Raising a lower bound a few operators at a time: 6 electrons in 5 orbitals of oxirene

Oxirene (C₂H₂O, SMILES C1=CO1, with its heavy atoms numbered from the left). It lies in the yz plane. Bond lengths in Å: C1–C2 1.27; C2–O, C1–O 1.47. We keep 6 electrons in 5 delocalized RHF/cc-pVDZ orbitals, named by their main parts, and freeze the other 16. Filled in the mean field: 1 = σ(C1–C2–O), 2 = sp(C1) − sp(C2) − py(O), 3 = px(O). Empty: 4 = σ*(C1–O) + σ*(C2–O), 5 = σ*(C1–O) − σ*(C2–O).

Let a_p and b_p remove an up and a down electron from orbital p, and E_pq = a_p†a_q + b_p†b_q. Then H = Σ h_pq E_pq + ½ Σ (pq|rs) (E_pq E_rs − δ_qr E_ps) is defined by these rounded integrals, with h_pq = h_qp and (pq|rs) = (qp|rs) = (rs|pq). Any others are set to zero. That can drop small repulsion integrals, apart from their mean field, which we add to h. With that and the rounding, this H is only a model of the active space. Energies are in millihartree.
h11 = −4015, h22 = −3498, h33 = −3644, h44 = −2867, h55 = −2449, h14 = 712, h25 = 503
(11|11) = 726, (11|22) = 598, (11|33) = 602, (11|44) = 629, (11|55) = 569, (22|22) = 625, (22|33) = 621, (22|44) = 553, (22|55) = 530, (33|33) = 790, (33|44) = 577, (33|55) = 500, (44|44) = 591, (44|55) = 531, (55|55) = 555
(12|12) = 89, (13|13) = 47, (14|14) = 157, (15|15) = 64, (23|23) = 30, (24|24) = 39, (25|25) = 128, (34|34) = 32, (35|35) = 13, (45|45) = 88
(11|14) = −117, (11|25) = −29, (22|14) = −123, (22|25) = −110, (33|14) = −189, (33|25) = −157, (44|14) = −116, (44|25) = −49, (55|14) = −21, (55|25) = −8
(12|15) = 39, (12|24) = 3, (12|45) = 72, (13|34) = −33, (14|25) = 109, (15|24) = 41, (15|45) = 59, (23|35) = −17, (24|45) = 24

E₀ is the lowest energy of this finite-basis H for 6 electrons with total spin 0. ⟨H⟩ is linear in the moments γ_pq = ⟨E_pq⟩ and Γ(pq|rs) = ⟨E_pq E_rs⟩ − δ_qr γ_ps, the spin-free one- and two-electron reduced density matrices (RDMs). As H is real, we can take the state to be real, with γ_pq = γ_qp and Γ(pq|rs) = Γ(rs|pq) = Γ(qp|sr). Minimizing ⟨H⟩ over all values of the moments that meet a chosen set of necessary conditions is a semidefinite program, and gives a lower bound (the variational 2-RDM method, or bootstrap).

Our operators are the excitations E_pq, the triplet excitations M_pq = √6 b_p†a_q, the singlet pairs S_pq = b_q a_p + b_p a_q, the triplet pairs T_pq = √6 a_q a_p, the hole pairs S† and T†, and c_p = √2 a_p and c†. The square roots only clear fractions. Averaging a state over all directions of its spin leaves γ and Γ unchanged, so we always do so, for trial states too. Then γ and Γ determine the averages of our operators' products. Normal ordering gives
⟨E_pq†E_rs⟩ = δ_pr γ_qs + Γ(qp|rs)
⟨M_pq†M_rs⟩ = 3δ_pr γ_qs − Γ(qp|rs) − 2Γ(qs|rp)
⟨S_pq†S_rs⟩ = Γ(pr|qs) + Γ(ps|qr)
For holes, add 2δ_pq w_rs + 2δ_rs w_pq − δ_ps w_rq − δ_rq w_ps to each Γ(pq|rs), where w = δ − γ.

The N-representability conditions that we impose are:
- Sum rules, two for the number of electrons and one for the total spin: Σ γ_pp = 6, Σ_r Γ(pq|rr) = 5γ_pq and Σ_r Γ(pr|rq) = −γ_pq.
- Box bounds: 0 ≤ γ_pp ≤ 2, 0 ≤ Γ(pp|qq) ≤ 4, and any other γ is within ±1 and Γ within ±2.
- ⟨A†A⟩ ≥ 0 for each single operator A above.
- The square O†O has ⟨O†O⟩ ≥ 0 for every real combination O of the operators in a chosen basis, so that their moment matrix ⟨A†B⟩ is positive semidefinite. It has a block for each type of operator, and the constant 1 counts as type E. Complete blocks give the P (S, T), Q (S†, T†) and G (E, M) conditions.

This H is small enough to diagonalize, so we do that first. To make a trial state, we take the main kets of the exact lowest state, and optimize and round their amplitudes. This trial state, which we don't normalize, gives an upper bound. In its kets, pq creates the singlet pair a_p†b_q† + a_q†b_p†, and pp creates a_p†b_p†.
ψ = 100|11 22 33⟩ − 8|11 33 55⟩ − 7|22 33 44⟩ − 4|11 33 44⟩ − 3|11 22 44⟩ + 3|12 33 45⟩ − 3|14 25 33⟩ − 3|22 33 55⟩ + 2|11 25 33⟩ + |33 44 55⟩
Its energy is U ≈ −13264.745, and its correlation energy, counted from its first ket, is 44. The orbitals hold 1.98, 1.97, 2.00, 0.03 and 0.03 electrons, each rounded separately. By the gap we mean U minus the lower bound, and by a gain or loss a rise or fall of the lower bound. We also solve with complete blocks beforehand, and use that bound and E₀ to judge our progress and decide when to stop.

We start with the operators that come nearest to annihilating ψ, those whose ⟨A†A⟩ in ψ is under 0.1 times its average over all states with this number and spin:
Block E: all but the constant, E11, E22, E33, E41, E42, E43, E51, E52 and E53
Block M: all but M41, M42, M43, M51, M52 and M53
Block S: all but S11, S12, S13, S22, S23 and S33
Block S†: all but S44†, S45† and S55†
Block T: all but T12, T13 and T23
Block T†: all but T24† and T45†
Block c: c4, c5
Block c†: c1†, c2†, c3†
The bound is then −14691.

At each step we look for single operators or small groups that would rule out the current minimizer, and shortlist them, mainly by cheap estimates that use ψ. We try each candidate by solving again, and keep the one that raises the bound most per operator. Those that we show or work through are picked afterwards: the winner, and a sample that favours large gains and violations. Choices are made before rounding, and ties or very near ties are broken arbitrarily. Gains, losses and computed bounds follow from the rounded gaps, so a very small gain or loss shows as zero. Moments, matrix entries, weights and other diagnostics are each rounded from unrounded values, so they can disagree in the last digits, or show as zero when small. Numbers are computed in floating point unless they are called proved. Proved bounds are rounded outwards, and the windows between them come from the printed numbers, as do percentages. By the minimizer we mean the optimal moments, taken near their analytic centre if they aren't unique.

The dual solution is a certificate: it writes ⟨H⟩ as the bound plus nonnegative terms, such as weighted squares. A term's slack is its value in ψ, so the slacks add up to the gap and show where the bound, or ψ, falls short. In a tight certificate, an operator's square can therefore have a large weight only if the operator nearly annihilates ψ. A certificate's split into squares isn't unique, so squares that we quote in different places can come from different splits. In tables, O combines the new operators, and perhaps some already in the basis, so that its square has a negative average at the minimizer.

Step 1. The gap is 1426. We try 35 candidates, and show 8.
Terms with most slack, taking at most one from each block: 218(2 + Γ(14|25)) has 397; 157(2 + Γ(14|14)) has 292.
The off-diagonal moments that lower the minimizer's energy most, relative to ψ, are γ14 = −1 (0.00 in ψ; coefficient 1424 in ⟨H⟩, counting every term with this moment), Γ(25|33) = 2 (0.07 in ψ; coefficient −314 in ⟨H⟩), Γ(14|25) = −2 (−0.18 in ψ; coefficient 218 in ⟨H⟩) and Γ(14|14) = −2 (−0.14 in ψ; coefficient 157 in ⟨H⟩).
add | O | ⟨O†O⟩ | in ψ | gain
E33 | E14 + 0.4 E33 | −1.0 | 0.66 | 4
E41 | E14 + 0.6 E41 | −1.7 | 0.57 | 680
E52 | E14 + 0.6 E52 | −1.7 | 0.52 | 638
M41 | M14 + M25 − M41 | −18 | 4.8 | 538
M42 | M15 + M24 − M42 | −18 | 4.8 | 577
M51 | M15 + M24 − M51 | −18 | 4.9 | 567
S45† | S12† + 0.8 S45† | −5.1 | 1.0 | 327
c1 | c4 + 0.4 c1 | −0.48 | 0.34 | 2
We keep E41. The new certificate has E41 in the square of E25 + 0.72 E14 + 0.33 E41 + 0.19 E55 + …, with weight 331, and its cross terms with E41 supply all of the coefficient 218 of Γ(14|25) in ⟨H⟩.

Step 2. The gap is 746. We try 33 candidates, and show 10.
Terms with most slack: 128(2 + Γ(25|25)) has 236; 82(2 + Γ(15|24)) has 164; 64(2 + Γ(15|15)) has 124.
Off the diagonal, the energy is lowered most by Γ(25|33) = 2.00 (0.07 in ψ; coefficient −314 in ⟨H⟩), Γ(25|25) = −2 (−0.16 in ψ; coefficient 128 in ⟨H⟩), Γ(22|25) = 1.01 (0.04 in ψ; coefficient −220 in ⟨H⟩) and Γ(15|24) = −2 (0.00 in ψ; coefficient 82 in ⟨H⟩).
The minimizer has γ25 = 1.00 (0.04 in ψ; coefficient 1006 in ⟨H⟩), γ55 = 0.07 and Γ(25|52) = 0.06. For O = E25 − 0.7,
⟨O†O⟩ = [γ55 + Γ(25|52)] + 0.49 − 1.4γ25 = 0.13 + 0.49 − 1.40 = −0.78, against 0.47 in ψ.
Adding the constant gains 2.
Other candidates:
add | O | ⟨O†O⟩ | in ψ | gain
E11 | E25 − 0.4 E11 | −0.84 | 0.60 | 2
E51 | E24 + 0.6 E51 | −1.7 | 0.71 | 278
M41 | M25 − 0.5 M41 | −3.0 | 1.3 | 165
M43 | M34 − 0.6 M43 | −5.1 | 1.9 | 62
M52 | M25 − 0.6 M52 | −5.2 | 1.6 | 397
S22 | S44 + 0.6 S22 | −3.5 | 1.3 | 305
S23 | S35 − 0.4 S23 | −0.42 | 0.31 | 1
S45† | S12† + 0.7 S45† | −2.6 | 0.73 | 188
S55† | S11† + S33† + S55† | −12 | 3.7 | 381
We keep M52.

Step 3. The gap is 349. We try 24 candidates, and show 11.
Slack in each block or other part of the certificate, leaving out any that rounds to zero: box bounds 287, E 32, M 27, S† 1, T† 2.
Terms with most slack: 64(2 + Γ(15|15)) has 124; 39(2 + Γ(24|24)) has 75; 32(2 + Γ(34|34)) has 62.
(a) The minimizer has Γ(15|15) = −2 (−0.06 in ψ; coefficient 64 in ⟨H⟩), γ11 = 1.96, γ55 = 0.07, Γ(11|55) = 0.14 and Γ(15|51) = −0.07. For O = M15 − 0.6 M51,
⟨O†O⟩ = [3γ55 − 2Γ(11|55) − Γ(15|51)] + 0.36[3γ11 − 2Γ(11|55) − Γ(15|51)] + 3.6Γ(15|15) = 0.00 + 2.04 − 7.20 = −5.16, against 1.9 in ψ.
Adding M51 would constrain Γ(15|15), whose box-bound term has slack 124. It gains 138.
(b) The minimizer has Γ(34|34) = −2 (−0.06 in ψ; coefficient 32 in ⟨H⟩), γ33 = 2, γ44 = 0.04, Γ(33|33) = 2 and Γ(44|44) = 0.00. For O = S33† + 0.6 S44†,
⟨O†O⟩ = [4 − 4γ33 + 2Γ(33|33)] + 0.36[4 − 4γ44 + 2Γ(44|44)] + 2.4Γ(34|34) = 0.00 + 1.38 − 4.80 = −3.42, against 1.3 in ψ.
Adding S44† would constrain Γ(24|24) and Γ(34|34), whose box-bound terms have slack 75 + 62 = 137. It gains 141.
(c) The minimizer has Γ(35|35) = −2 (0.00 in ψ; coefficient 13 in ⟨H⟩) and Γ(35|53) = −0.07. For O = E35 + 0.6 E53,
⟨O†O⟩ = [γ55 + Γ(35|53)] + 0.36[γ33 + Γ(35|53)] + 1.2Γ(35|35) = 0.00 + 0.69 − 2.40 = −1.71, against 0.71 in ψ.
Adding E53 would constrain Γ(35|35), whose box-bound term has slack 26. It gains 25.
Gains from other candidates: E42 → 79; E51 → 127; M41 → 13; M43 → 62; S11 → 116; S22 → 79; S33 → 85; S55† → 151.
We keep S55†. The new certificate has S55† in the square of S11† + 0.85 S22† + 0.23 S55† + 0.2 S33† + …, with weight 69, and its cross terms with S55† supply all of the coefficient 64 of Γ(15|15) in ⟨H⟩.

Step 4. The gap is 197.6. We try 21 candidates, and show 11.
Slack by part: box bounds 137, E 34, M 16, S 1, S† 10.
Terms with most slack: 39(2 + Γ(24|24)) has 75; 32(2 + Γ(34|34)) has 62; the square of E25 + 0.91 E14 + 0.34 E41 + 0.24 E55 + … with weight 261 has 31.
(a) The minimizer has Γ(24|24) = −2 (−0.08 in ψ; coefficient 39 in ⟨H⟩), γ22 = 1.94, γ44 = 0.04, Γ(22|44) = 0.08 and Γ(24|42) = −0.04. For O = M24 − 0.6 M42,
⟨O†O⟩ = [3γ44 − 2Γ(22|44) − Γ(24|42)] + 0.36[3γ22 − 2Γ(22|44) − Γ(24|42)] + 3.6Γ(24|24) = 0.00 + 2.05 − 7.20 = −5.15, against 1.9 in ψ.
Adding M42 would constrain Γ(24|24), whose box-bound term has slack 75. It gains 83.6.
(b) The minimizer has Γ(14|25) = −0.39 (−0.18 in ψ; coefficient 218 in ⟨H⟩) and Γ(15|24) = −0.20 (0.00 in ψ; coefficient 82 in ⟨H⟩). For A = S12† and B = S45†,
⟨A†A⟩ = 2 − γ11 − γ22 + Γ(11|22) + Γ(12|21) = 0.02
⟨A†B⟩ = Γ(14|25) + Γ(15|24) = −0.60, ⟨B†B⟩ = 2 − γ44 − γ55 + Γ(44|55) + Γ(45|54) = 1.94
So O = A + 0.3B has ⟨O†O⟩ = −0.17, against 0.087 in ψ.
Adding S45† gains 18.5.
Gains from other candidates: E42 → 77.5; E43 → 59.6; M41 → 14.1; S11 → 5.4; S12 → 9.8; S22 → 71.9; S22 and S33 → 131.0; S33 → 56.7; S44† → 146.7.
We keep S44†. To see why S11† and S44† go together, note that S11†|22 33 44⟩ = S44†|11 22 33⟩. These kets have amplitudes −7 and 100 in ψ, so they cancel in S11† + 0.07 S44†. Its square averages to 0.0036 in ψ, against 0.023 for S11† alone. The new certificate has S44† in the square of S11† + 0.7 S22† + 0.58 S33† + 0.16 S44† + …, with weight 85, and its cross terms with S44† supply all of the coefficient 39 of Γ(24|24) in ⟨H⟩.

If a square averages to −v at the minimizer, forcing it up to zero should raise the bound by about kv²/2, where k is its stiffness. A new operator often gains more than that, since it allows other squares too. One extra solve gives the stiffness of every square: 1/k = gᵀ(∇²Φ)⁻¹g, where g is the gradient of that average with respect to the independent moments, and Φ = −μ Σ log det is the interior-point solver's barrier, summed over the blocks and scalar inequalities, at the central path's point with μ = gap/200. These estimates can be a poor guide, so we leave them out at steps where box bounds account for much of the gap, and out of a step's table, or its set of worked examples, if that has an estimate far above the gap.

Step 5. The gap is 50.9. We try 21 candidates, and show 8.
Slack by part: E 29, M 16, S 1, S† 5.
Terms with most slack: the square of E25 + 0.57 E14 + 0.28 E41 + 0.25 E55 + … with weight 319 has 25; the square of M14 + 0.66 M25 − 0.21 M52 − 0.2 M11 + … with weight 97 has 14.
(a) The minimizer has Γ(14|25) = −0.43 (−0.18 in ψ; coefficient 218 in ⟨H⟩), γ22 = 1.93, γ44 = 0.034, Γ(14|41) = −0.009 and Γ(25|52) = 0.02. For O = E14 + 0.2 E52,
⟨O†O⟩ = [γ44 + Γ(14|41)] + 0.04[γ22 + Γ(25|52)] + 0.4Γ(14|25) = 0.025 + 0.078 − 0.172 = −0.069, against 0.034 in ψ.
Adding E52 would give the enlarged matrix the lowest eigenvalue −0.11, whose eigenvector's square has stiffness 2300, which suggests a gain of 14. It gains 21.1.
(b) The minimizer has Γ(14|25) = −0.43 (−0.18 in ψ; coefficient 218 in ⟨H⟩) and Γ(11|22) = 3.80 (3.91 in ψ). For A = S12† and B = S45†,
⟨A†A⟩ = 2 − γ11 − γ22 + Γ(11|22) + Γ(12|21) = 0.02
⟨A†B⟩ = Γ(14|25) + Γ(15|24) = −0.53, ⟨B†B⟩ = 2 − γ44 − γ55 + Γ(44|55) + Γ(45|54) = 1.94
So O = A + 0.3B has ⟨O†O⟩ = −0.12, against 0.087 in ψ.
Adding S45† would give eigenvalue −0.12 and stiffness 1300, so we expect 9.4. It gains 20.4.
(c) The minimizer has Γ(11|55) = 0.143 (0.04 in ψ), γ55 = 0.078, Γ(15|24) = −0.10, Γ(15|51) = −0.08, Γ(22|44) = 0.06 and Γ(24|42) = −0.03. For O = M15 − 0.2 M42,
⟨O†O⟩ = [3γ55 − 2Γ(11|55) − Γ(15|51)] + 0.04[3γ22 − 2Γ(22|44) − Γ(24|42)] + 0.4[2Γ(14|25) + Γ(15|24)] = 0.028 + 0.228 − 0.384 = −0.128, against 0.12 in ψ.
Adding M42 would give eigenvalue −0.14 and stiffness 740, so we expect 7.3. It gains 12.9.
Gains from other candidates: E11 → 0.7; M51 → 11.1; S12 → 8.2; S22 → 1.4; T12 → 0.2.
We keep E52. Note that E14|14 25 33⟩ = 2 E52|11 22 33⟩ and E14|12 33 45⟩ = −E52|11 22 33⟩. In ψ, |14 25 33⟩, |12 33 45⟩ and |11 22 33⟩ have amplitudes −3, 3 and 100, so they cancel in E14 + 0.09 E52. Its square averages to 0.010 in ψ, against 0.026 for E14 alone. The new certificate has E52 in the square of E14 + 0.64 E25 + 0.18 E55 + 0.14 E52 + …, with weight 293, and its cross terms with E52 supply 85 of the coefficient 218 of Γ(14|25) in ⟨H⟩.

Step 6. The gap is 29.76. We try 19 candidates, and show 8.
Terms with most slack: the square of M14 + 0.27 M25 − 0.18 M11 − 0.17 M44 + … with weight 120 has 14; the square of S11† + 0.49 S22† + 0.38 S33† + 0.15 S55† + … with weight 102 has 3.2.
(a) The minimizer has Γ(15|24) = −0.34 (0.00 in ψ; coefficient 82 in ⟨H⟩), γ11 = 1.95, γ55 = 0.023, Γ(11|44) = 0.01, Γ(14|25) = −0.25, Γ(14|41) = 0.00, Γ(22|55) = 0.016 and Γ(25|52) = 0.01. For O = M25 − 0.2 M41,
⟨O†O⟩ = [3γ55 − 2Γ(22|55) − Γ(25|52)] + 0.04[3γ11 − 2Γ(11|44) − Γ(14|41)] + 0.4[Γ(14|25) + 2Γ(15|24)] = 0.027 + 0.233 − 0.372 = −0.112, against 0.21 in ψ.
Adding M41 would give eigenvalue −0.19 and stiffness 540, so we expect 10. It gains 10.21.
(b) The minimizer has Γ(15|24) = −0.34 (0.00 in ψ; coefficient 82 in ⟨H⟩). For A = S12† and B = S45†,
⟨A†A⟩ = 2 − γ11 − γ22 + Γ(11|22) + Γ(12|21) = 0.00
⟨A†B⟩ = Γ(14|25) + Γ(15|24) = −0.58, ⟨B†B⟩ = 2 − γ44 − γ55 + Γ(44|55) + Γ(45|54) = 1.94
So O = A + 0.3B has ⟨O†O⟩ = −0.17, against 0.087 in ψ.
Adding S45† would give eigenvalue −0.16 and stiffness 1200, so we expect 15. It gains 22.57.
(c) The minimizer has γ22 = 1.98, Γ(15|51) = −0.023 and Γ(24|42) = −0.05. For O = E15 + 0.2 E42,
⟨O†O⟩ = [γ55 + Γ(15|51)] + 0.04[γ22 + Γ(24|42)] + 0.4Γ(15|24) = 0.000 + 0.077 − 0.136 = −0.059, against 0.080 in ψ.
Adding E42 would give eigenvalue −0.063 and stiffness 4000, so we expect 7.9. It gains 11.52.
Gains from other candidates: E42 and E51 → 16.47; E51 → 13.37; M51 → 7.66; S12 → 10.51; S22 → 0.30.
We keep S45†. Note that S12†|12 33 45⟩ = −2 S45†|11 22 33⟩ and S12†|14 25 33⟩ = S45†|11 22 33⟩. In ψ, |12 33 45⟩, |14 25 33⟩ and |11 22 33⟩ have amplitudes 3, −3 and 100, so they cancel in S12† + 0.09 S45†. Its square averages to 0.00001 in ψ, against 0.016 for S12† alone. The new certificate has S45† in the square of S12† + 0.11 S45† + …, with weight 385, and its cross terms with S45† supply all of the coefficient 82 of Γ(15|24) in ⟨H⟩.

Step 7. The gap is 7.19. We try 18 candidates, and show 9.
The minimizer has γ25 = 0.08 (0.04 in ψ; coefficient 1006 in ⟨H⟩) and Γ(25|25) = −0.19 (−0.16 in ψ; coefficient 128 in ⟨H⟩). For A = E25, B = E52, C = E41 and D = 1,
⟨A†A⟩ = γ55 + Γ(25|52) = 0.0373
⟨A†B⟩ = Γ(25|25) = −0.1930, ⟨B†B⟩ = γ22 + Γ(25|52) = 1.98
⟨A†C⟩ = Γ(14|25) = −0.1551, ⟨B†C⟩ = Γ(14|52) = 0.025, ⟨C†C⟩ = γ11 + Γ(14|41) = 1.98
⟨A†D⟩ = γ25 = 0.0823, ⟨B†D⟩ = γ25 = 0.082, ⟨C†D⟩ = γ14 = 0.008, ⟨D†D⟩ = 1
So O = A + 0.1B + 0.08C − 0.1D has ⟨O†O⟩ = −0.0015, against 0.0052 in ψ.
Adding the constant would give eigenvalue −0.0064 and stiffness 14000, so we expect 0.29. It gains 0.57.
Other candidates:
add | lowest eigenvector of the enlarged matrix | eigenvalue −v | eigenvector's square in ψ | k | kv²/2 | gain
E22 | 0.8 E25 + 0.5 E14 + 0.1 E52 − 0.04 E22 + … | −0.0065 | 0.0040 | 13000 | 0.27 | 0.56
E33 | 0.8 E25 + 0.5 E14 + 0.1 E52 − 0.05 E33 + … | −0.0066 | 0.0040 | 13000 | 0.28 | 0.58
E51 | 0.7 E15 + 0.6 E24 + 0.4 E21 + 0.06 E51 + … | −0.0057 | 0.0039 | 42000 | 0.68 | 0.86
M41 | 0.7 M25 + 0.7 M14 − 0.1 M52 − 0.09 M41 + … | −0.034 | 0.0080 | 1400 | 0.81 | 0.76
M42 | 0.7 M12 + 0.6 M45 + 0.3 M21 − 0.021 M42 + … | −0.0012 | 0.016 | 20000 | 0.01 | 0.07
M51 | 0.7 M12 + 0.6 M21 + 0.3 M45 + 0.03 M51 + … | −0.0021 | 0.0082 | 28000 | 0.06 | 0.16
S11, S22 | 0.8 S55 + 0.5 S44 + 0.1 S14 + 0.09 S22 + … | −0.018 | 0.0028 | 1300 | 0.21 | 0.38
T24†, T45† | 0.7 T24† + 0.7 T15† + 0.2 T12† − 0.025 T45† | −0.0017 | 0.0038 | 8100 | 0.01 | 0.01
We keep E51. Note that E15|22 33 55⟩ = E51|11 22 33⟩. These kets have amplitudes −3 and 100 in ψ, so they cancel in E15 + 0.03 E51. Its square averages to 0.00015 in ψ, against 0.0019 for E15 alone. The new certificate has E51 in the square of E15 + 0.87 E24 + 0.44 E45 + 0.05 E51 + …, with weight 133, and its cross terms with E51 supply 14 of the coefficient 64 of Γ(15|15) in ⟨H⟩.

Step 8. The gap is 6.33. We try 17 candidates, and show 7.
Terms with most slack: the square of M22 + 0.91 M11 + 0.31 M44 + 0.23 M25 + … with weight 96 has 1.6; the square of E14 + 0.66 E25 + 0.18 E55 + 0.14 E41 + … with weight 321 has 0.9.
add | eigenvector | −v | in ψ | k | kv²/2 | gain
1 | 0.9 E25 + 0.4 E14 + 0.1 E52 − 0.1 + … | −0.011 | 0.0062 | 9700 | 0.59 | 0.97
E22 | 0.9 E25 + 0.4 E14 + 0.1 E52 − 0.05 E22 + … | −0.011 | 0.0065 | 9000 | 0.54 | 0.96
E33 | 0.9 E25 + 0.4 E14 + 0.1 E52 − 0.05 E33 + … | −0.011 | 0.0066 | 9300 | 0.56 | 0.99
E42 | 0.5 E45 − 0.5 E15 + 0.5 E12 − 0.03 E42 + … | −0.0018 | 0.0022 | 52000 | 0.08 | 0.15
M41 | 0.7 M25 + 0.7 M14 − 0.1 M22 − 0.09 M41 + … | −0.030 | 0.0073 | 1600 | 0.72 | 0.62
S11 | 0.6 S25 + 0.6 S44 + 0.5 S55 + 0.06 S11 + … | −0.0048 | 0.015 | 2800 | 0.03 | 0.07
S11, S22, S33 | 0.7 S55 + 0.7 S44 + 0.09 S22 + 0.08 S11 + … | −0.023 | 0.0025 | 1200 | 0.32 | 0.51
We keep E33, which counts the electrons in px(O).

Step 9. The gap is 5.34. We try 16 candidates, and show 8.
(a) The minimizer has Γ(45|54) = −0.006 (0.005 in ψ; coefficient 88 in ⟨H⟩). For A = E12, B = E45 and C = E42,
⟨A†A⟩ = γ22 + Γ(12|21) = 0.0199
⟨A†B⟩ = Γ(12|54) = −0.02035, ⟨B†B⟩ = γ55 + Γ(45|54) = 0.0227
⟨A†C⟩ = Γ(12|24) = 0.023, ⟨B†C⟩ = γ25 + Γ(24|45) = 0.056, ⟨C†C⟩ = γ22 + Γ(24|42) = 1.95
So O = A + B − 0.04C has ⟨O†O⟩ = −0.0013, against 0.0052 in ψ.
Adding E42 would give eigenvalue −0.0034 and stiffness 74000, so we expect 0.43. It gains 0.41.
(b) The minimizer has Γ(15|24) = −0.05 (0.00 in ψ; coefficient 82 in ⟨H⟩) and Γ(14|14) = −0.19 (−0.14 in ψ; coefficient 157 in ⟨H⟩). For A = M14, B = M25, C = M41 and D = M52,
⟨A†A⟩ = 3γ44 − 2Γ(11|44) − Γ(14|41) = 0.060
⟨A†B⟩ = −2Γ(12|54) − Γ(14|52) = 0.015, ⟨B†B⟩ = 3γ55 − 2Γ(22|55) − Γ(25|52) = 0.065
⟨A†C⟩ = −3Γ(14|14) = 0.57, ⟨B†C⟩ = −Γ(14|25) − 2Γ(15|24) = 0.23, ⟨C†C⟩ = 3γ11 − 2Γ(11|44) − Γ(14|41) = 5.91
⟨A†D⟩ = −Γ(14|25) − 2Γ(15|24) = 0.23, ⟨B†D⟩ = −3Γ(25|25) = 0.60, ⟨C†D⟩ = −2Γ(12|54) − Γ(14|52) = 0.02, ⟨D†D⟩ = 3γ22 − 2Γ(22|55) − Γ(25|52) = 5.90
So O = A + B − 0.13C − 0.1D has ⟨O†O⟩ = −0.060, against 0.0060 in ψ.
Adding M41 would give eigenvalue −0.035 and stiffness 2000, so we expect 1.2. It gains 0.89.
Gains from other candidates: E22 → 0.11; M51 → 0.10; S11 and S22 → 0.28; S11, S22 and S33 → 0.45; S22 → 0.01; S22 and S33 → 0.02.
We keep M41. Note that M14|22 33 44⟩ = −M41|11 22 33⟩. These kets have amplitudes −7 and 100 in ψ, so they cancel in M14 − 0.07 M41. Its square averages to 0.0054 in ψ, against 0.034 for M14 alone. The new certificate has M41 in the square of M44 + M55 − 0.99 M25 − 0.79 M14 + 0.1 M41 + …, with weight 24.

Steps 10 to 12, showing only what we keep:
step | gap | add | O | ⟨O†O⟩ | in ψ | gain
10 | 4.45 | E42 | E24 + 0.8 E15 + 0.05 E42 + 0.04 E51 | −0.0044 | 0.00092 | 0.57
11 | 3.88 | S11, S22 | S55 + 0.9 S44 + 0.1 S11 + 0.1 S22 | −0.070 | 0.0042 | 1.01
12 | 2.865 | M42, M51 | M15 + 0.9 M24 − 0.1 M42 − 0.1 M51 | −0.021 | 0.0017 | 0.631

With 14 operators added, the bound is −13266.979 and the gap is 2.234. We stop here, because little is left to gain in this way.

To judge what completing one block would gain, we can add up kv²/2 over the negative eigenvectors that it would have at the last minimizer:
block | lowest eigenvalue | Σ kv²/2 | gain
E | −0.00057 | 0.043 | 0.121
M | −0.00083 | 0.002 | 0.002
S | −0.0054 | 0.21 | 0.224
T | 0.0044 | 0 | 0.000
T† | −0.0014 | 0.033 | 0.048
Completing every block, which gives all of P, Q and G, would leave a gap of 1.847. Adding the T1 and T2 conditions as well, ⟨O†O + OO†⟩ ≥ 0 for every cubic O, would leave 0.443.

To see which of the first 11 choices still matter, we take each out of the final basis in turn:
operators | gain when added | loss if removed now
E41 | 680 | 21.00
M52 | 397 | 2.08
S55† | 151 | 27.01
S44† | 146.7 | 64.2
E52 | 21.1 | 25.18
S45† | 22.57 | 0.000
E51 | 0.86 | 1.12
E33 | 0.99 | 2.04
M41 | 0.89 | 2.27
E42 | 0.57 | 0.89
S11, S22 | 1.01 | 0.94

Call an orbital full if it holds over 1.5 electrons in ψ, empty if under 0.5, and otherwise half-full. This is what the bound loses when a whole class of operators is taken out of the basis, leaving aside the constant and any linear operators:
block | takes electrons from | puts them into | operators | loss
E | full | full | 7 | 6.02
E | empty | full | 6 | 75.4
E | full | empty | 4 | 74.6
E | empty | empty | 4 | 6.03
M | full | full | 9 | 1.09
M | empty | full | 6 | 2.41
M | full | empty | 4 | 2.41
M | empty | empty | 4 | 0.97
S | full, full | – | 2 | 0.94
S | empty, full | – | 6 | 0.002
S | empty, empty | – | 3 | 0.94
S† | – | full, full | 6 | 91.4
S† | – | empty, full | 6 | 0.685
S† | – | empty, empty | 3 | 90.6
T | empty, full | – | 6 | 0.000
T | empty, empty | – | 1 | 0.000
T† | – | full, full | 3 | 0.166
T† | – | empty, full | 5 | 0.662

The sum-of-squares certificate for the conditions that we chose, rounded to rational numbers and verified in exact arithmetic, proves E₀ ≥ −13266.979. These are some of its main squares:
weight | operator | slack
391 | E14 + 0.56 E25 + 0.13 E55 + 0.13 E52 + … | 0.41
214 | E12 + 0.94 E45 + 0.29 E54 + 0.18 E21 + … | 0.63
131 | E25 + 0.08 E52 + 0.08 E41 + 0.08 E44 + … | 0.10
65 | M14 + 0.84 M25 − 0.5 M55 − 0.43 M44 + … | 0.12
45 | M11 + 0.97 M22 + 0.95 M44 + 0.92 M55 + … | 0.004
45 | M15 + 0.67 M24 − 0.63 M12 − 0.62 M45 + … | 0.16
Since E14 puts an electron into the nearly full σ(C1–C2–O), it nearly annihilates ψ, and its square averages to only 0.026 there.

With the trial state, we have proved −13266.979 ≤ E₀ ≤ −13264.744, a window of 2.235, or 5.1% of ψ's correlation energy. Our earlier diagonalization gave E₀ ≈ −13265.140, so the lower bound is off by 1.839 and the upper by 0.396.